Temple and Lehmann bounds for a Coulomb centre inside an attractive shell in the g wave

In the continuum in three dimensions, H = −½∇² + V(r) in atomic units, with V(r) = −1/r − 0.1e^(−(r − 3)²). Bound the lowest level E with ℓ = 4, using N-term polynomials in r times r⁵ e^(−0.2r) or in r² times r⁵ e^(−0.0035r²) as reduced radial functions. Errors are relative to the binding energy.

Bounds are rounded outwards (lower ones down, upper ones up), and Temple's parameter ρ is rounded down. Errors and the gap come from the printed numbers.

Temple's bound, E ≥ ⟨H⟩ − σ²/(ρ − ⟨H⟩) with σ² = ⟨H²⟩ − ⟨H⟩², follows from (H − E)(H − ρ) ≥ 0. It needs a ρ above ⟨H⟩ and no higher than the rest of this sector's spectrum. Interval arithmetic shows V + 10/r² ≥ −0.011676 + 0.0031782192/sinh²(0.031r) − 0.0300199102 sech²(0.031r). That Pöschl–Teller potential, a constant plus ½[α²s(s − 1)/sinh²(αr) − α²b(b + 1) sech²(αr)] with α = 0.031, s = 3.12 and b = 7.42, adds ½[−α²(b − s − 2n)²] to that constant for n nodes. It therefore has its second level at −0.011676 + ½[−(0.031·2.3)²] ≈ −0.014218, so take ρ = −0.0143. For reference, node counting gives −0.0200001469 < E < −0.0200001467. The tables give the N-term Ritz upper bound, that state's variance and Temple bound, and Lehmann's lower bound. Brackets give errors from the middle of the node count's interval.

For u = r⁵ e^(−0.2r), Hu/u = −0.02 − 0.1e^(−(r − 3)²). ⟨e^(−(r − 3)²)⟩ ≈ 1.39409×10⁻⁶, so ⟨H⟩ ≈ −0.02000013941. The square is 0.0004 + 0.004e^(−(r − 3)²) + 0.01e^(−2(r − 3)²), so ⟨H²⟩ ≈ 0.0004000000000 + 0.0000000055763 + 0.0000000055823 ≈ 0.0004000111586 and σ² ≈ 5.582×10⁻⁹. Temple subtracts (5.582×10⁻⁹)/0.005700 ≈ 9.793×10⁻⁷.
With u normalized and ru added, the matrices of 1, H and H² are S ≈ [[1, 27.5], [27.5, 825]], H ≈ [[−0.0200001, −0.550001], [−0.550001, −16]] and G ≈ [[0.000400011, 0.0110002], [0.0110002, 0.314446]]. From the unrounded entries, Ritz's equation is λ² + 0.0327285269λ + 0.000254569524 ≈ 0. Lehmann's bound, the best Temple bound in the span, is the root below ρ of det(G − ρH − λ(H − ρS)), here λ² + 0.0252752972λ + 0.000105489470 ≈ 0.
N | Ritz | its σ² | its Temple bound | Lehmann
1 | −0.0200001394 (0.000037%) | 5.58×10⁻⁹ | −0.02000112 (0.0049%) | −0.02000112 (0.0049%)
2 | −0.0200001394 (0.000037%) | 5.58×10⁻⁹ | −0.02000112 (0.0049%) | −0.02000112 (0.0049%)
3 | −0.0200001394 (0.000037%) | 5.58×10⁻⁹ | −0.02000112 (0.0049%) | −0.02000112 (0.0049%)
4 | −0.0200001395 (0.000036%) | 5.57×10⁻⁹ | −0.02000112 (0.0049%) | −0.02000112 (0.0049%)
6 | −0.0200001397 (0.000035%) | 5.49×10⁻⁹ | −0.02000111 (0.0048%) | −0.02000109 (0.0047%)
8 | −0.0200001403 (0.000032%) | 5.27×10⁻⁹ | −0.02000107 (0.0046%) | −0.02000103 (0.0044%)
At N = 8 (2.4 s), the Ritz state's innermost 1% of probability carries over 99% of σ², and its outermost 1% carries under 1%. The node count's ρ = −0.01389 would take Lehmann's bound to −0.02000057 (0.0021%).

For u = r⁵ e^(−0.0035r²), Hu/u = −1/r + 0.0385 − 0.0000245r² − 0.1e^(−(r − 3)²). ⟨1/r⟩ = 64√70/(7875√π) ≈ 0.0383622, ⟨r²⟩ = 5500/7 ≈ 785.714 and ⟨e^(−(r − 3)²)⟩ ≈ 2.98859×10⁻⁸, so ⟨H⟩ ≈ −0.0191122. The square is 1/r² − 0.077/r + 0.00148225 + 0.000049r − 0.0000018865r² + 0.00000000060025r⁴ + 0.2e^(−(r − 3)²)/r − 0.0077e^(−(r − 3)²) + 0.0000049r²e^(−(r − 3)²) + 0.01e^(−2(r − 3)²), so ⟨H²⟩ ≈ 0.0015555556 − 0.0029538893 + 0.0014822500 + 0.0013426770 − 0.0014822500 + 0.0004379375 + 0.0000000015 − 0.0000000002 + 3×10⁻¹² + 0.0000000001 ≈ 0.000382282 and σ² ≈ 0.000017006. Temple subtracts 0.000017006/0.0048122 ≈ 0.003534.
Adding r²u gives S ≈ [[1, 785.714], [785.714, 729592]], H ≈ [[−0.0191122, −15.0266], [−15.0266, −12978.1]] and G ≈ [[0.000382282, 0.298276], [0.298276, 249.789]]. From the unrounded entries, Ritz's equation is λ² + 0.0294807λ + 0.000198164 ≈ 0. Lehmann's is λ² + 0.0216551λ − 0.0000196115 ≈ 0.
N | Ritz | its σ² | its Temple bound | Lehmann
1 | −0.01911 (4.5%) | 0.0000170 | −0.0227 (13%) | −0.0227 (13%)
2 | −0.01911 (4.5%) | 0.0000170 | −0.0227 (13%) | −0.0226 (13%)
3 | −0.01978 (1.1%) | 8.18×10⁻⁶ | −0.0213 (6.5%) | −0.02082 (4.1%)
4 | −0.01979 (1.1%) | 7.98×10⁻⁶ | −0.0213 (6.5%) | −0.02081 (4.0%)
6 | −0.019932 (0.34%) | 4.40×10⁻⁶ | −0.02072 (3.6%) | −0.02041 (2.0%)
8 | −0.019972 (0.14%) | 2.60×10⁻⁶ | −0.02044 (2.2%) | −0.02024 (1.2%)
At N = 8 (1.8 s), the Ritz state's innermost 1% of probability carries 62% of σ², and its outermost 1% carries 4%.

With ρ = −0.0143, the tables give at best −0.02000103 ≤ E ≤ −0.0200001403, a gap of 0.0044%.